Raising a lower bound a few operators at a time: 5 electrons in 4 orbitals of the nitrate radical with its O1–N, N–O3 and N–O4 bonds stretched to 1.70 Å

The nitrate radical (NO₃, SMILES O=[N+]([O-])[O], with its heavy atoms numbered from the left), with its O1–N, N–O3 and N–O4 bonds stretched from 1.22 to 1.70 Å. We keep 5 electrons in 4 localized ROHF/6-31G* orbitals of the doublet, and freeze the other 26. Filled in the mean field: 1 = σ(O3–N–O4), 2 = σ(O1–N). Half filled: 3 = p(O1). Empty: 4 = σ*(O1–N).

Let a_p and b_p remove an up and a down electron from orbital p, and E_pq = a_p†a_q + b_p†b_q. Then H = Σ h_pq E_pq + ½ Σ (pq|rs) (E_pq E_rs − δ_qr E_ps) is defined by these rounded integrals, with h_pq = h_qp and (pq|rs) = (qp|rs) = (rs|pq). Any others are set to zero. That can drop small repulsion integrals, apart from their mean field, which we add to h. With that and the rounding, this H is only a model of the active space. Energies are in millihartree.
h11 = −2395, h22 = −2734, h33 = −2337, h44 = −2332, h13 = 49, h24 = 57
(11|11) = 581, (11|22) = 432, (11|33) = 273, (11|44) = 455, (22|22) = 607, (22|33) = 535, (22|44) = 595, (33|33) = 827, (33|44) = 541, (44|44) = 619
(12|12) = 18, (13|13) = 9, (14|14) = 17, (23|23) = 25, (24|24) = 210, (34|34) = 24
(11|13) = 30, (11|24) = −141, (22|13) = −15, (22|24) = 21, (33|13) = −52, (33|24) = 202, (44|13) = −10, (44|24) = 5
(12|14) = −14, (12|23) = −4, (12|34) = −5, (13|24) = −32, (23|34) = 23

E₀ is the lowest energy of this finite-basis H for 5 electrons with total spin 1/2. ⟨H⟩ is linear in the moments γ_pq = ⟨E_pq⟩ and Γ(pq|rs) = ⟨E_pq E_rs⟩ − δ_qr γ_ps, the spin-free one- and two-electron reduced density matrices (RDMs). As H is real, we can take the state to be real, with γ_pq = γ_qp and Γ(pq|rs) = Γ(rs|pq) = Γ(qp|sr). Minimizing ⟨H⟩ over all values of the moments that meet a chosen set of necessary conditions is a semidefinite program, and gives a lower bound (the variational 2-RDM method, or bootstrap).

Our operators are the excitations E_pq, the triplet excitations M_pq = √6 b_p†a_q, the singlet pairs S_pq = b_q a_p + b_p a_q, the triplet pairs T_pq = √6 a_q a_p, the hole pairs S† and T†, and c_p = √2 a_p and c†. The square roots only clear fractions. Averaging a state over all directions of its spin leaves γ and Γ unchanged, so we always do so, for trial states too. Then γ and Γ determine the averages of our operators' products. Normal ordering gives
⟨E_pq†E_rs⟩ = δ_pr γ_qs + Γ(qp|rs)
⟨M_pq†M_rs⟩ = 3δ_pr γ_qs − Γ(qp|rs) − 2Γ(qs|rp)
⟨S_pq†S_rs⟩ = Γ(pr|qs) + Γ(ps|qr)
⟨T_pq†T_rs⟩ = Γ(pr|qs) − Γ(ps|qr)
For holes, add 2δ_pq w_rs + 2δ_rs w_pq − δ_ps w_rq − δ_rq w_ps to each Γ(pq|rs), where w = δ − γ.

The N-representability conditions that we impose are:
- Sum rules, two for the number of electrons and one for the total spin: R = Σ γ_pp − 5, R_pq = Σ_r Γ(pq|rr) − 4γ_pq and V = Σ Γ(pq|qp) + 4 are zero.
- Box bounds: 0 ≤ γ_pp ≤ 2, 0 ≤ Γ(pp|qq) ≤ 4, and any other γ is within ±1 and Γ within ±2.
- ⟨A†A⟩ ≥ 0 for each single operator A above.
- The square O†O has ⟨O†O⟩ ≥ 0 for every real combination O of the operators in a chosen basis, so that their moment matrix ⟨A†B⟩ is positive semidefinite. It has a block for each type of operator, and the constant 1 counts as type E. Complete blocks give the P (S, T), Q (S†, T†) and G (E, M) conditions.

This H is small enough to diagonalize, so we do that first. To make a trial state, we take the main kets of the exact lowest state, and optimize and round their amplitudes. This trial state, which we don't normalize, gives an upper bound. In its kets, pq creates the singlet pair a_p†b_q† + a_q†b_p†, pp creates a_p†b_p†, and a lone p creates a_p†.
ψ = 100|11 22 3⟩ − 22|11 44 3⟩ + 8|11 34 2⟩ + 4|22 33 1⟩ + 3|11 24 3⟩ − 3|24 33 1⟩
Its energy is U ≈ −8183.488, and its correlation energy, counted from its first ket, is 50. The orbitals hold 2.00, 1.90, 1.00 and 0.10 electrons. By the gap we mean U minus the lower bound, and by a gain or loss a rise or fall of the lower bound. We also solve with complete blocks beforehand, and use that bound and E₀ to judge our progress and decide when to stop.

We start with the operators that come nearest to annihilating ψ, those whose ⟨A†A⟩ in ψ is under 0.1 times its average over all states with this number and spin:
Block E: E12, E13, E14, E23, E34, E44
Block M: M11, M12, M13, M14, M22, M23, M34, M44
Block S: S24, S33, S34
Block S†: all but S22†, S23†, S34† and S44†
Block T: T24, T34
Block T†: all but T23† and T34†
Block c: c4
Block c†: c1†
The bound is then −10069.

At each step we look for single operators or small groups that would rule out the current minimizer, and shortlist them, mainly by cheap estimates that use ψ. We try each candidate by solving again, and keep the one that raises the bound most per operator. Those that we show or work through are picked afterwards: the winner, and a sample that favours large gains and violations. Choices are made before rounding, and ties or very near ties are broken arbitrarily. Gains, losses and computed bounds follow from the rounded gaps, so a very small gain or loss shows as zero. Moments, matrix entries, weights and other diagnostics are each rounded from unrounded values, so they can disagree in the last digits, or show as zero when small. Numbers are computed in floating point unless they are called proved. Proved bounds are rounded outwards, and the windows between them come from the printed numbers, as do percentages. By the minimizer we mean the optimal moments, taken near their analytic centre if they aren't unique.

The dual solution is a certificate: it writes ⟨H⟩ as the bound plus nonnegative terms, such as weighted squares. A term's slack is its value in ψ, so the slacks add up to the gap and show where the bound, or ψ, falls short. In a tight certificate, an operator's square can therefore have a large weight only if the operator nearly annihilates ψ. A certificate's split into squares isn't unique, so squares that we quote in different places can come from different splits.

Step 1. The gap is 1886. We try 35 candidates, and show 7.
Slack in each block or other part of the certificate, leaving out any that rounds to zero: box bounds 1841, single operators 38, E 2, M 4, S 1.
Terms with most slack, taking at most one from each block: 354(2 + Γ(24|33)) has 701; 210(2 + Γ(24|24)) has 333.
(a) The minimizer has Γ(12|12) = −2 (0.00 in ψ; coefficient 18 in ⟨H⟩, counting every term with this moment), γ11 = 2, γ22 = 2, Γ(11|11) = 2 and Γ(22|22) = 2. For O = S11† + S22†,
⟨O†O⟩ = [4 − 4γ11 + 2Γ(11|11)] + [4 − 4γ22 + 2Γ(22|22)] + 4Γ(12|12) = 0.00 + 0.00 − 8.00 = −8.00, against 0.18 in ψ.
Adding S22† would constrain Γ(23|23), Γ(12|12), γ24 and Γ(22|24), whose box-bound terms have slack 50 + 36 + 26 + 16 = 128. It gains 414.
(b) The minimizer has Γ(24|44) = 2 (0.00 in ψ; coefficient 10 in ⟨H⟩), γ44 = 0, Γ(22|44) = 0, Γ(24|42) = 0 and Γ(44|44) = 0. For O = M24 + M44,
⟨O†O⟩ = [3γ44 − 2Γ(22|44) − Γ(24|42)] + [3γ44 − 3Γ(44|44)] − 6Γ(24|44) = 0.00 + 0.00 − 12.00 = −12.00, against 0.3 in ψ.
Adding M24 would constrain Γ(11|24), Γ(24|44), γ24 and Γ(22|24), whose box-bound terms have slack 301 + 80 + 26 + 16 = 423. It gains 807.
Gains from other candidates: E21 → 36; E24 and E42 → 862; M32 → 539; M42 → 668; S23 → 180.
We keep M24, which moves an electron from σ*(O1–N) to σ(O1–N) and flips its spin.

Step 2. The gap is 1079. We try 35 candidates, and show 11.
(a) The minimizer has Γ(12|12) = −2 (0.00 in ψ; coefficient 18 in ⟨H⟩), Γ(14|14) = −2 (0.00 in ψ; coefficient 17 in ⟨H⟩), Γ(24|24) = −2 (−0.41 in ψ; coefficient 210 in ⟨H⟩), γ11 = 1.48, γ22 = 1.06, γ44 = 1.06, Γ(11|11) = 0.97, Γ(22|22) = 0.12 and Γ(44|44) = 0.12. For O = S11† + S22† + S44†,
⟨O†O⟩ = [4 − 4γ11 + 2Γ(11|11)] + [4 − 4γ22 + 2Γ(22|22)] + [4 − 4γ44 + 2Γ(44|44)] + 4Γ(12|12) + 4Γ(14|14) + 4Γ(24|24) = 0.02 + 0.00 + 0.00 − 8.00 − 8.00 − 8.00 = −23.98, against 2.3 in ψ.
Adding S22† and S44† would constrain Γ(24|24), Γ(23|23), Γ(34|34), Γ(12|12) and Γ(14|14), whose box-bound terms have slack 333 + 50 + 48 + 36 + 34 = 501. They gain 679, and separately they gain 169 and 102.
(b) For O = S11† + S22†,
⟨O†O⟩ = [4 − 4γ11 + 2Γ(11|11)] + [4 − 4γ22 + 2Γ(22|22)] + 4Γ(12|12) = 0.02 + 0.00 − 8.00 = −7.98, against 0.18 in ψ.
Adding S22† would constrain Γ(23|23) and Γ(12|12), whose box-bound terms have slack 50 + 36 = 86. It gains 169.
Gains from other candidates: E11 → 1; E24 and E42 → 479; E41 → 26; M31 → 1; M32 → 228; M42 → 283; M43 → 185; S12 → 0; S22 and S44 → 421.
We keep S22† and S44†.

Step 3. The gap is 400. We try 32 candidates, and show 11.
Terms with most slack: 64(2 − Γ(13|24)) has 124; 46(2 + Γ(23|34)) has 86; the square of S22† + 0.84 S44† + 0.15 S24† + 0.14 S33† + … with weight 57 has 83.
(a) The minimizer has Γ(23|34) = −2 (−0.13 in ψ; coefficient 46 in ⟨H⟩), γ24 = 0.58 (−0.02 in ψ; coefficient 114 in ⟨H⟩), Γ(24|33) = −0.84 (−0.02 in ψ; coefficient 404 in ⟨H⟩), γ22 = 1.52, γ44 = 0.94, Γ(22|33) = 2.13, Γ(23|32) = −1.06, Γ(33|44) = 1.55 and Γ(34|43) = −0.49. For O = M34 − 0.9 M32,
⟨O†O⟩ = [3γ44 − 2Γ(33|44) − Γ(34|43)] + 0.81[3γ22 − 2Γ(22|33) − Γ(23|32)] − 1.8[3γ24 − Γ(23|34) − 2Γ(24|33)] = 0.21 + 1.10 − 9.76 = −8.45, against 2.2 in ψ.
Adding M32 would constrain Γ(13|24) and Γ(23|34), whose box-bound terms have slack 124 + 86 = 210. It gains 192.
(b) The minimizer has Γ(33|33) = 1.16 (0.01 in ψ), γ33 = 1.54, Γ(22|44) = 0.95 and Γ(24|42) = −0.47. For O = M24 − M33,
⟨O†O⟩ = [3γ44 − 2Γ(22|44) − Γ(24|42)] + [3γ33 − 3Γ(33|33)] + 2[2Γ(23|34) + Γ(24|33)] = 1.39 + 1.14 − 9.68 = −7.15, against 2.7 in ψ.
Adding M33 would constrain Γ(23|34), whose box-bound term has slack 86. It gains 96.
Gains from other candidates: E11, E24 and E42 → 200; E24 → 3; E43 → 58; M31 → 5; M41 → 11; M43 → 32; S23 → 81; S44 → 28; T23† → 21.
We keep M32, which moves an electron from σ(O1–N) to p(O1) and flips its spin.

Step 4. The gap is 207.5. We try 26 candidates, and show 13.
Slack by part: box bounds 63, single operators 12, E 2, M 78, S† 52, T† 1.
(a) The minimizer has Γ(14|23) = −2 (−0.03 in ψ; coefficient 0 in ⟨H⟩) and Γ(13|24) = 1.81 (0.06 in ψ; coefficient −64 in ⟨H⟩). For A = T12† and B = T34†,
⟨A†A⟩ = 6 − 3γ11 − 3γ22 + Γ(11|22) − Γ(12|21) = 0.32
⟨A†B⟩ = Γ(13|24) − Γ(14|23) = 3.81, ⟨B†B⟩ = 6 − 3γ33 − 3γ44 + Γ(33|44) − Γ(34|43) = 2.15
So O = A − 0.8B has ⟨O†O⟩ = −4.4, against 1.7 in ψ.
Adding T34† gains 87.3.
(b) The minimizer has Γ(14|23) = −2 (−0.03 in ψ; coefficient 0 in ⟨H⟩), Γ(22|44) = 1.36 (0.01 in ψ), γ11 = 1.39, γ44 = 0.89, Γ(11|33) = 1.24, Γ(13|24) = 1.81, Γ(13|31) = 0.27 and Γ(24|42) = −0.68. For O = M24 − 0.8 M31,
⟨O†O⟩ = [3γ44 − 2Γ(22|44) − Γ(24|42)] + 0.64[3γ11 − 2Γ(11|33) − Γ(13|31)] + 1.6[Γ(13|24) + 2Γ(14|23)] = 0.63 + 0.91 − 3.50 = −1.96, against 2.2 in ψ.
Adding M31 gains 39.0.
(c) The minimizer has γ22 = 1.79, Γ(14|41) = −0.43 and Γ(23|32) = −0.72. For O = E14 + 0.9 E32,
⟨O†O⟩ = [γ44 + Γ(14|41)] + 0.81[γ22 + Γ(23|32)] + 1.8Γ(14|23) = 0.46 + 0.87 − 3.60 = −2.27, against 0.72 in ψ.
Adding E32 gains 41.5.
Gains from other candidates: E21 → 2.4; E24, E31 and E42 → 124.6; M21 → 3.5; M33 → 12.4; M42 → 40.2; M43 → 0.6; S13 → 7.8; S44 → 1.3; T12 → 26.1; T23† → 44.6.
We keep T34†, which puts a triplet pair into p(O1) and σ*(O1–N).

Step 5. The gap is 120.2. We try 22 candidates.
Terms with most slack: the square of M34 − 0.8 M32 − 0.44 M14 + 0.39 M12 + … with weight 29 has 48; the square of S22† + 0.54 S44† − 0.22 S24† + 0.15 S33† + … with weight 96 has 37.
As a check, we then solve for each operator not yet in block E, with these gains: the constant → 0.0; E11 → 0.0; E21 → 1.5; E22 → 0.0; E24 → 0.0; E31 → 0.0; E32 → 1.5; E33 → 0.0; E41 → 0.7; E42 → 0.0; E43 → 0.8.
And for each not yet in block M: M21 → 2.0; M31 → 12.6; M33 → 1.8; M41 → 1.8; M42 → 34.1; M43 → 1.1.
And for each not yet in block S: S11 → 0.0; S12 → 4.0; S13 → 0.4; S14 → 0.0; S22 → 0.0; S23 → 0.0; S44 → 4.8.
And for each not yet in block S†: S23† → 7.6; S34† → 15.7.
And for each not yet in block T†: T23† → 24.4.
The best of these is also the best of our candidates. We keep M42, which moves an electron from σ(O1–N) to σ*(O1–N) and flips its spin. To see why M24 and M42 go together, note that M24|11 44 3⟩ = −M42|11 22 3⟩. These kets have amplitudes −22 and 100 in ψ, so they cancel in M24 − 0.22 M42. Its square averages to 0.019 in ψ, against 0.29 for M24 alone. The new certificate has M42 in the square of M24 + 0.44 M44 − 0.43 M22 − 0.3 M42 + …, with weight 53, and its cross terms with M42 supply 97 of the coefficient 210 of Γ(24|24) in ⟨H⟩.

Step 6. The gap is 86.1. We try 22 candidates, and show 13.
Terms with most slack: the square of M34 − 0.73 M32 + 0.58 M12 − 0.2 M14 + … with weight 32 has 44; the square of S24† − 0.79 S22† − 0.38 S44† − 0.32 S33† + … with weight 84 has 13.
(a) The minimizer has Γ(13|24) = 0.80 (0.06 in ψ; coefficient −64 in ⟨H⟩) and Γ(14|34) = −0.42 (0.00 in ψ; coefficient 0 in ⟨H⟩). For A = M23, B = M41 and C = M34,
⟨A†A⟩ = 3γ33 − 2Γ(22|33) − Γ(23|32) = 0.55
⟨A†B⟩ = −2Γ(13|24) − Γ(14|23) = −1.65, ⟨B†B⟩ = 3γ11 − 2Γ(11|44) − Γ(14|41) = 3.07
⟨A†C⟩ = −3Γ(23|43) = 0.04, ⟨B†C⟩ = −3Γ(14|34) = 1.26, ⟨C†C⟩ = 3γ44 − 2Γ(33|44) − Γ(34|43) = 0.94
So O = A + 0.7B − 0.6C has ⟨O†O⟩ = −1.0, against 2.9 in ψ.
Adding M41 gains 4.0.
(b) The minimizer has Γ(13|22) = −0.57 (−0.08 in ψ; coefficient −30 in ⟨H⟩) and Γ(11|22) = 2.83 (3.79 in ψ). For A = T23† and B = T12†,
⟨A†A⟩ = 6 − 3γ22 − 3γ33 + Γ(22|33) − Γ(23|32) = 0
⟨A†B⟩ = 3γ13 + Γ(12|23) − Γ(13|22) = 0.80, ⟨B†B⟩ = 6 − 3γ11 − 3γ22 + Γ(11|22) − Γ(12|21) = 0.30
So O = A − 0.8B has ⟨O†O⟩ = −1.1, against 0.15 in ψ.
Adding T23† gains 11.8.
(c) The minimizer has Γ(13|24) = 0.80 (0.06 in ψ; coefficient −64 in ⟨H⟩) and Γ(11|22) = 2.83 (3.79 in ψ). For A = S12† and B = S34†,
⟨A†A⟩ = 2 − γ11 − γ22 + Γ(11|22) + Γ(12|21) = 0.27
⟨A†B⟩ = Γ(13|24) + Γ(14|23) = 0.85, ⟨B†B⟩ = 2 − γ33 − γ44 + Γ(33|44) + Γ(34|43) = 0.61
So O = A − 0.8B has ⟨O†O⟩ = −0.70, against 0.57 in ψ.
Adding S34† gains 7.8.
Gains from other candidates: E11, E24 and E33 → 24.3; E24 and E31 → 3.1; E33 → 0.0; E33 and E42 → 0.9; E41 → 0.6; E43 → 1.1; M21 → 6.4; M31 → 4.4; M33 → 0.6; M43 → 1.7.
We keep T23†, which puts a triplet pair into σ(O1–N) and p(O1).

Step 7. The gap is 74.3. We try 22 candidates, and show 7.
Slack by part: single operators 3, E 2, M 48, S† 10, T† 11.
(a) The minimizer has Γ(11|24) = 0.52 (−0.03 in ψ; coefficient −282 in ⟨H⟩), Γ(24|42) = −0.46 (−0.01 in ψ; coefficient 210 in ⟨H⟩), Γ(24|33) = −0.26 (−0.02 in ψ; coefficient 404 in ⟨H⟩), γ11 = 1.56, γ33 = 0.99, γ44 = 0.63, Γ(11|11) = 1.13, Γ(11|33) = 1.48 and Γ(33|33) = 0.00. For O = E24 + 0.8 E33 − 0.6 E11,
⟨O†O⟩ = [γ44 + Γ(24|42)] + 0.64[γ33 + Γ(33|33)] + 0.36[γ11 + Γ(11|11)] + 1.6Γ(24|33) − 1.2Γ(11|24) − 0.96Γ(11|33) = 0.17 + 0.63 + 0.97 − 0.42 − 0.62 − 1.42 = −0.69, against 0.26 in ψ.
Adding E11, E24 and E33 gains 26.4, though none of them helps alone.
(b) The minimizer has Γ(11|24) = 0.52 (−0.03 in ψ; coefficient −282 in ⟨H⟩) and Γ(24|33) = −0.26 (−0.02 in ψ; coefficient 404 in ⟨H⟩). For A = E24, B = E33, C = E11 and D = E42,
⟨A†A⟩ = γ44 + Γ(24|42) = 0.17
⟨A†B⟩ = Γ(24|33) = −0.26, ⟨B†B⟩ = γ33 + Γ(33|33) = 0.99
⟨A†C⟩ = Γ(11|24) = 0.52, ⟨B†C⟩ = Γ(11|33) = 1.48, ⟨C†C⟩ = γ11 + Γ(11|11) = 2.69
⟨A†D⟩ = Γ(24|24) = −0.31, ⟨B†D⟩ = Γ(24|33) = −0.26, ⟨C†D⟩ = Γ(11|24) = 0.52, ⟨D†D⟩ = γ22 + Γ(24|42) = 1.37
So O = A + 0.9B − 0.6C + 0.5D has ⟨O†O⟩ = −1.3, against 0.25 in ψ.
Adding E11, E24, E33 and E42 gains 44.7.
Gains from other candidates: E24 and E33 → 8.1; M33 → 7.6; M43 → 1.1; S23 → 1.8; S23† and S34† → 19.6.
We keep E11, E24, E33 and E42. Note that E33|11 22 3⟩ = 0.5 E11|11 22 3⟩. So this ket of ψ is annihilated by E33 − 0.5 E11. Its square averages to 0.007 in ψ, against 1.0 for E33 alone. The new certificate has E11 in the square of E24 + 0.4 E33 + 0.27 E42 − 0.19 E11 + …, with weight 199, and its cross terms with E11 supply −98 of the coefficient −282 of Γ(11|24) in ⟨H⟩.

Step 8. The gap is 29.56. We try 17 candidates, and show 8.
Slack by part: single operators 0.8, E 1.0, M 15.0, S† 2.5, T† 10.3.
(a) The minimizer has Γ(23|34) = −0.78 (−0.13 in ψ; coefficient 46 in ⟨H⟩), γ22 = 1.86, γ24 = −0.01, γ44 = 0.15, Γ(23|32) = −0.94 and Γ(34|43) = −0.05. For O = E34 + 0.6 E32,
⟨O†O⟩ = [γ44 + Γ(34|43)] + 0.36[γ22 + Γ(23|32)] + 1.2[γ24 + Γ(23|34)] = 0.10 + 0.33 − 0.95 = −0.52, against 0.23 in ψ.
Adding E32 gains 16.88.
(b) The minimizer has Γ(23|34) = −0.781 (−0.13 in ψ; coefficient 46 in ⟨H⟩), Γ(22|33) = 1.85, Γ(24|33) = −0.014, Γ(33|44) = 0.133 and Γ(34|43) = −0.053. For O = T34 + 0.3 T23,
⟨O†O⟩ = [Γ(33|44) − Γ(34|43)] + 0.09[Γ(22|33) − Γ(23|32)] + 0.6[Γ(23|34) − Γ(24|33)] = 0.186 + 0.251 − 0.460 = −0.023, against 0.34 in ψ.
Adding T23 gains 0.47.
(c) The minimizer has γ33 = 0.99, Γ(22|44) = 0.02, Γ(24|42) = −0.01 and Γ(33|33) = 0.01. For O = M24 − 0.5 M33,
⟨O†O⟩ = [3γ44 − 2Γ(22|44) − Γ(24|42)] + 0.25[3γ33 − 3Γ(33|33)] + [2Γ(23|34) + Γ(24|33)] = 0.42 + 0.74 − 1.58 = −0.42, against 0.76 in ψ.
Adding M33 gains 20.44.
Gains from other candidates: E43 → 17.30; M43 → 1.95; S23 → 14.80; S44 → 1.79; S23† and S34† → 17.14.
We keep M33, which flips the spin in p(O1).

Step 9. The gap is 9.12. We try 15 candidates, and show 9.
(a) The minimizer has Γ(34|34) = −0.19 (0.00 in ψ; coefficient 24 in ⟨H⟩), Γ(33|33) = 0.04 and Γ(44|44) = 0.11. For O = S33 + 0.8 S44,
⟨O†O⟩ = 2Γ(33|33) + 1.28Γ(44|44) + 3.2Γ(34|34) = 0.08 + 0.14 − 0.61 = −0.39, against 0.13 in ψ.
Adding S44 gains 1.10.
(b) The minimizer has Γ(13|24) = 0.199 (0.06 in ψ; coefficient −64 in ⟨H⟩), γ11 = 1.98, γ22 = 1.90, γ44 = 0.118, Γ(13|31) = −0.98, Γ(13|42) = −0.04, Γ(24|24) = −0.390 and Γ(24|42) = −0.014. For O = E24 − 0.2 E31 + 0.2 E42,
⟨O†O⟩ = [γ44 + Γ(24|42)] + 0.04[γ11 + Γ(13|31)] + 0.04[γ22 + Γ(24|42)] − 0.4Γ(13|24) + 0.4Γ(24|24) − 0.08Γ(13|42) = 0.1040 + 0.0400 + 0.0754 − 0.0796 − 0.1560 + 0.0032 = −0.0130, against 0.023 in ψ.
Adding E31 gains 1.88.
Gains from other candidates: E32 → 0.51; E41 → 0.11; E43 → 1.13; M41 → 0.18; M43 → 0.53; S23† → 0.42; S23† and S34† → 1.63.
We keep E31, which moves an electron from σ(O3–N–O4) to p(O1).

In tables, O combines the new operators, and perhaps some already in the basis, so that its square has a negative average at the minimizer.

Step 10. The gap is 7.24. We try 14 candidates, and show 6.
The off-diagonal moments that lower the minimizer's energy most, relative to ψ, are Γ(23|34) = −0.27 (−0.13 in ψ; coefficient 46 in ⟨H⟩), Γ(24|33) = −0.033 (−0.019 in ψ; coefficient 404 in ⟨H⟩) and Γ(13|24) = 0.13 (0.06 in ψ; coefficient −64 in ⟨H⟩).
add | O | ⟨O†O⟩ | in ψ | gain
E43 | E23 + 0.3 E43 | −0.058 | 0.068 | 0.89
M41 | M14 + 0.07 M32 − 0.03 M41 | −0.0026 | 0.010 | 0.15
M43 | M12 − 0.8 M34 + 0.15 M43 | −0.025 | 0.12 | 0.21
S44 | S33 + 0.8 S44 | −0.35 | 0.13 | 0.93
S23† | S14† + 0.9 S23† | −0.031 | 0.030 | 0.50
S23†, S34† | S23† + 0.3 S34† | −0.067 | 0.065 | 1.07
We keep S44, which takes a singlet pair from σ*(O1–N). Since S44 takes an electron from the nearly empty σ*(O1–N), it nearly annihilates ψ, and its square averages to only 0.18 there. The new certificate has S44 in the square of S24 − 0.58 S33 − 0.32 S44, with weight 20, and its cross terms with S44 supply 15 of the coefficient 24 of Γ(34|34) in ⟨H⟩.

Step 11. The gap is 6.31. We try 18 candidates, and show 10.
Terms with most slack: the square of M24 − 0.2 M42 + 0.16 M22 − 0.15 M33 + … with weight 84 has 2.2; the square of E24 + 0.61 E33 − 0.31 E11 − 0.3 E13 + … with weight 207 has 0.8; the square of T14† + 0.66 T12† − 0.43 T23† − 0.16 T34† with weight 28 has 0.8.
(a) The minimizer has Γ(23|34) = −0.271 (−0.13 in ψ; coefficient 46 in ⟨H⟩), γ22 = 1.89, γ24 = −0.013, γ44 = 0.116, Γ(23|32) = −0.97 and Γ(34|43) = −0.046. For O = E34 + 0.3 E32,
⟨O†O⟩ = [γ44 + Γ(34|43)] + 0.09[γ22 + Γ(23|32)] + 0.6[γ24 + Γ(23|34)] = 0.0700 + 0.0828 − 0.1704 = −0.0176, against 0.060 in ψ.
Adding E32 gains 0.79.
(b) The minimizer has Γ(34|34) = −0.052 (0.00 in ψ; coefficient 24 in ⟨H⟩), Γ(22|22) = 1.89, Γ(23|23) = 0.01, Γ(24|24) = −0.41, Γ(33|33) = 0.028 and Γ(44|44) = 0.114. For O = S33 + S44 + 0.2 S22,
⟨O†O⟩ = 2Γ(33|33) + 2Γ(44|44) + 0.08Γ(22|22) + 4Γ(34|34) + 0.8Γ(23|23) + 0.8Γ(24|24) = 0.056 + 0.228 + 0.151 − 0.208 + 0.008 − 0.328 = −0.093, against 0.015 in ψ.
Adding S22 gains 0.40.
(c) The minimizer has Γ(13|42) = −0.027 (−0.012 in ψ; coefficient −64 in ⟨H⟩) and γ44 = 0.116 (0.102 in ψ). For A = S14† and B = S23†,
⟨A†A⟩ = 2 − γ11 − γ44 + Γ(11|44) + Γ(14|41) = 0.008
⟨A†B⟩ = Γ(12|43) + Γ(13|42) = −0.027, ⟨B†B⟩ = 2 − γ22 − γ33 + Γ(22|33) + Γ(23|32) = 0.037
So O = A + 0.6B has ⟨O†O⟩ = −0.011, against 0.010 in ψ.
Adding S23† gains 0.29.
Gains from other candidates: E41 → 0.07; E43 → 0.20; M21 → 0.05; M41 → 0.12; M43 → 0.02; S13 → 0.09; S23† and S34† → 0.89.
We keep E32, which moves an electron from σ(O1–N) to p(O1).

Step 12. The gap is 5.52. We try 15 candidates, and show 7.
Slack by part: single operators 0.4, E 1.6, M 1.8, S 0.4, S† 0.8, T† 0.5.
(a) The minimizer has Γ(23|32) = −1.008 (−0.94 in ψ; coefficient 25 in ⟨H⟩), Γ(23|34) = −0.24 (−0.13 in ψ; coefficient 46 in ⟨H⟩), γ33 = 1.008 and Γ(34|43) = 0.00. For O = E23 + 0.2 E43,
⟨O†O⟩ = [γ33 + Γ(23|32)] + 0.04[γ33 + Γ(34|43)] + 0.4Γ(23|34) = 0.000 + 0.040 − 0.096 = −0.056, against 0.046 in ψ.
Adding E43 gains 0.63.
(b) The minimizer has Γ(13|42) = −0.025 (−0.012 in ψ; coefficient −64 in ⟨H⟩) and Γ(12|21) = −1.882 (−1.896 in ψ; coefficient 18 in ⟨H⟩). For A = M12, B = M34, C = M21 and D = M32,
⟨A†A⟩ = 3γ22 − 2Γ(11|22) − Γ(12|21) = 0.0263
⟨A†B⟩ = −Γ(12|43) − 2Γ(13|42) = 0.0472, ⟨B†B⟩ = 3γ44 − 2Γ(33|44) − Γ(34|43) = 0.100
⟨A†C⟩ = −3Γ(12|12) = −0.044, ⟨B†C⟩ = −Γ(12|34) − 2Γ(14|32) = 0.002, ⟨C†C⟩ = 3γ11 − 2Γ(11|22) − Γ(12|21) = 0.31
⟨A†D⟩ = −Γ(12|23) − 2Γ(13|22) = 0.204, ⟨B†D⟩ = 3γ24 − Γ(23|34) − 2Γ(24|33) = 0.25, ⟨C†D⟩ = −3Γ(12|32) = 0.00, ⟨D†D⟩ = 3γ22 − 2Γ(22|33) − Γ(23|32) = 2.87
So O = A − 0.4B + 0.1C − 0.04D has ⟨O†O⟩ = −0.0050, against 0.014 in ψ.
Adding M21 gains 0.11.
Gains from other candidates: E22 → 0.15; M41 → 0.07; S22 → 0.42; S23† → 0.56; S23† and S34† → 1.01.
We keep E43, which moves an electron from p(O1) to σ*(O1–N). The new certificate has E43 in the square of E23 − E12 + 0.63 E34 + 0.23 E43 + …, with weight 20, and its cross terms with E43 supply 9.1 of the coefficient 46 of Γ(23|34) in ⟨H⟩.

Step 13. The gap is 4.89. We try 13 candidates, and show 8.
(a) The minimizer has Γ(23|34) = −0.20 (−0.13 in ψ; coefficient 46 in ⟨H⟩) and Γ(12|12) = 0.016 (0.000 in ψ; coefficient 18 in ⟨H⟩). For A = E12, B = E34, C = E21 and D = E32,
⟨A†A⟩ = γ22 + Γ(12|21) = 0.0063
⟨A†B⟩ = Γ(12|43) = −0.0015, ⟨B†B⟩ = γ44 + Γ(34|43) = 0.0696
⟨A†C⟩ = Γ(12|12) = 0.0161, ⟨B†C⟩ = Γ(12|34) = 0.0001, ⟨C†C⟩ = γ11 + Γ(12|21) = 0.103
⟨A†D⟩ = Γ(12|23) = 0.0469, ⟨B†D⟩ = γ24 + Γ(23|34) = −0.209, ⟨C†D⟩ = Γ(12|32) = −0.002, ⟨D†D⟩ = γ22 + Γ(23|32) = 0.933
So O = A − 0.4B − 0.2C − 0.13D has ⟨O†O⟩ = −0.0019, against 0.0072 in ψ.
Adding E21 gains 0.20.
(b) The minimizer has Γ(34|34) = −0.032 (0.000 in ψ; coefficient 24 in ⟨H⟩), Γ(22|22) = 1.89, Γ(23|23) = 0.01, Γ(24|24) = −0.42, Γ(33|33) = 0.011 and Γ(44|44) = 0.105. For O = S33 + S44 + 0.2 S22,
⟨O†O⟩ = 2Γ(33|33) + 2Γ(44|44) + 0.08Γ(22|22) + 4Γ(34|34) + 0.8Γ(23|23) + 0.8Γ(24|24) = 0.022 + 0.210 + 0.151 − 0.128 + 0.008 − 0.336 = −0.073, against 0.015 in ψ.
Adding S22 gains 0.27.
Gains from other candidates: E41 → 0.08; M21 → 0.15; M41 → 0.10; S13 → 0.09; S23† → 0.22; S23† and S34† → 0.41.
We keep S22, which takes a singlet pair from σ(O1–N). Note that S44|11 44 3⟩ = S22|11 22 3⟩. These kets have amplitudes −22 and 100 in ψ, so they cancel in S44 + 0.22 S22. Its square averages to 0.0003 in ψ, against 0.18 for S44 alone. The new certificate has S22 in the square of S33 + 0.89 S44 − 0.88 S24 + 0.19 S22, with weight 4.6.

Step 14. The gap is 4.62. We try 13 candidates, and show 7.
Terms with most slack: the square of E12 − 0.54 E23 − 0.48 E34 − 0.16 E32 + … with weight 49 has 1.0; the square of M24 − 0.22 M13 − 0.21 M42 − 0.1 M33 + … with weight 68 has 0.5.
add | O | ⟨O†O⟩ | in ψ | gain
1 | E33 + 0.7 E24 + 0.15 E42 − 1 | −0.0030 | 0.0014 | 0.32
E22 | E33 − 0.9 E22 − 0.9 E44 + 0.4 E11 | −0.011 | 0.0012 | 0.32
E41 | E14 + 0.06 E32 + 0.04 E41 | −0.0028 | 0.0039 | 0.12
M21 | M12 + 0.2 M21 − 0.2 M34 − 0.04 M32 | −0.0053 | 0.013 | 0.16
S13 | S33 + 0.6 S44 + 0.13 S22 + 0.1 S13 | −0.0076 | 0.0076 | 0.06
S23† | S14† + 0.4 S23† | −0.0071 | 0.0032 | 0.21
S23†, S34† | S14† + S23† + 0.2 S34† | −0.018 | 0.041 | 0.41
We keep the constant.

Step 15. The gap is 4.30. We try 12 candidates, and show 8.
add | O | ⟨O†O⟩ | in ψ | gain
E21 | E12 − 0.4 E34 − 0.15 E32 − 0.1 E21 | −0.00094 | 0.0058 | 0.10
M21, M41 | M12 + 0.8 M14 − 0.3 M34 + 0.1 M21 − 0.02 M41 | −0.0062 | 0.0089 | 0.09
M31 | M24 − 0.5 M22 − 0.21 M42 − 0.103 M33 − 0.06 M11 + 0.007 M31 | −0.000086 | 0.014 | 0.01
M41 | M12 + 0.9 M14 − 0.3 M34 − 0.02 M41 | −0.0028 | 0.0060 | 0.05
S11 | S44 + 0.8 S33 − 0.7 S24 + 0.21 S22 + 0.02 S11 | −0.0022 | 0.013 | 0.02
S13 | S33 + S44 + 0.22 S22 + 0.1 S13 | −0.0061 | 0.0078 | 0.04
S23† | S14† + 0.5 S23† | −0.0074 | 0.0062 | 0.25
S23†, S34† | S23† + 0.2 S34† | −0.0089 | 0.043 | 0.62
We keep S23† and S34†. Note that S23†|11 34 2⟩ = −S34†|11 22 3⟩ and S23†|11 24 3⟩ = −S34†|11 22 3⟩. In ψ, |11 34 2⟩, |11 24 3⟩ and |11 22 3⟩ have amplitudes 8, 3 and 100, so they cancel in S23† + 0.11 S34†. Its square averages to 0.040 in ψ, against 0.057 for S23† alone. The new certificate has S34† in the square of S14† + 0.86 S23† − 0.66 S12† + 0.15 S34†, with weight 36, and its cross terms with S34† supply 9.2 of the coefficient 46 of Γ(23|34) in ⟨H⟩.

With 20 operators added, the bound is −8187.17 and the gap is 3.68. We stop here, because little is left to gain in this way.

Gains from completing one block: E → 0.10; M → 0.07; S → 0.04; T → 0.00.
Completing every block, which gives all of P, Q and G, would leave a gap of 3.50. Adding the T1 and T2 conditions as well, ⟨O†O + OO†⟩ ≥ 0 for every cubic O, would leave 0.398.

To see which of the first 14 choices still matter, we take each out of the final basis in turn:
operators | gain when added | loss if removed now
M24 | 807 | 1.91
S22†, S44† | 679 | 71.2
M32 | 192 | 0.00
T34† | 87.3 | 0.02
M42 | 34.1 | 1.92
T23† | 11.8 | 0.20
E11, E24, E33, E42 | 44.7 | 44.1
M33 | 20.44 | 1.88
E31 | 1.88 | 1.08
S44 | 0.93 | 1.16
E32 | 0.79 | 1.10
E43 | 0.63 | 0.01
S22 | 0.27 | 0.44
1 | 0.32 | 0.53

For a proof in whole numbers, we take the conditions that we chose, and leave out operators or split blocks wherever that loses little. We then search for whole numbers near their sum-of-squares certificate for 20⟨H⟩, by lattice reduction and simulated annealing, having found nothing good enough for 10⟨H⟩. Each Gram matrix Z below is given by its lower triangle. It is positive semidefinite, since in Gaussian elimination no pivot is negative, and a zero pivot has only zeros beside it, and so Σ Z_AB ⟨A†B⟩ ≥ 0.

1: 13591
E24: −1940 4676
E33: −6217 3216 4083
E11: −3687 −638 1067 1310
E13: 322 −1378 −846 262 435
E42: −450 1119 764 −157 −332 268
E31: 36 −213 −126 45 64 −51 10
Pivots: 13591, 4399, 6.5, 0, 18, 0.01, 0.02

E12: 1064
E14: −771 731
E34: −702 554 479
E32: −214 167 145 44
E23: −46 100 48 14 30
Pivots: 1064, 172, 3.9, 0.02, 1.5

M24: 1365
M44: −96 373
M13: −89 345 329
M22: −122 −232 −223 180
M42: −295 30 28 20 64
M33: −131 −3 −3 20 28 13
Pivots: 1365, 366, 10, 3.9, 0.004, 0.010

S44: 122
S33: 99 82
S22: 27 22 6
Pivots: 122, 1.7, 0.02

S11†: 2176
S24†: −140 285
S33†: 13 206 175
S13†: 116 −100 −69 94
S22†: 90 129 96 −17 87
S44†: 85 23 21 0 21 7
Pivots: 2176, 276, 20, 57, 6.3, 0.003

S14†: 755
S12†: −695 682
S23†: 562 −448 555
S34†: 110 −89 105 20
Pivots: 755, 42, 23, 0.02

T12†: 1356
T14†: −1186 1116
T23†: 136 −138 19
T34†: 22 −26 4 1
Pivots: 1356, 79, 0.75, 0.03

Single squares, with |O|² = O†O: 498|T24†|²
Sum rules: −23543 R + 163 R11 + 122 R13 + 6439 R22 − 288 R24 + 3727 R33 + 7066 R44 − 15 V
Subtract the averages of all these from 20⟨H⟩. For example, these coefficients of 20⟨H⟩ split as follows:
Γ(11|24): −5640 = −1590 (E) − 1390 (S†) − 2372 (T†) − 288 (sum rules)
Γ(12|21): 360 = 1064 (E) + 682 (S†) − 1356 (T†) − 30 (sum rules)
Γ(13|31): 180 = 445 (E) − 329 (M) + 94 (S†) − 30 (sum rules)
Γ(23|32): 500 = 74 (E) − 80 (M) + 555 (S†) − 19 (T†) − 30 (sum rules)
Γ(24|24): 4200 = 2238 (E) + 1770 (M) + 108 (S) + 84 (S†)
Γ(24|33): 8080 = 7960 (E) + 206 (M) + 210 (S†) − 8 (T†) − 288 (sum rules)
The remainder is −163748 + 6Γ(22|44), which by the box bounds is at least −163748.
So E₀ ≥ −163748/20. The computed bound was −8187.17, so this shorter proof gives up 0.23.

With the trial state, we have proved −8187.40 ≤ E₀ ≤ −8183.48, a window of 3.92, or 7.8% of ψ's correlation energy. Our earlier diagonalization gave E₀ ≈ −8183.77, so the lower bound is off by 3.63 and the upper by 0.29.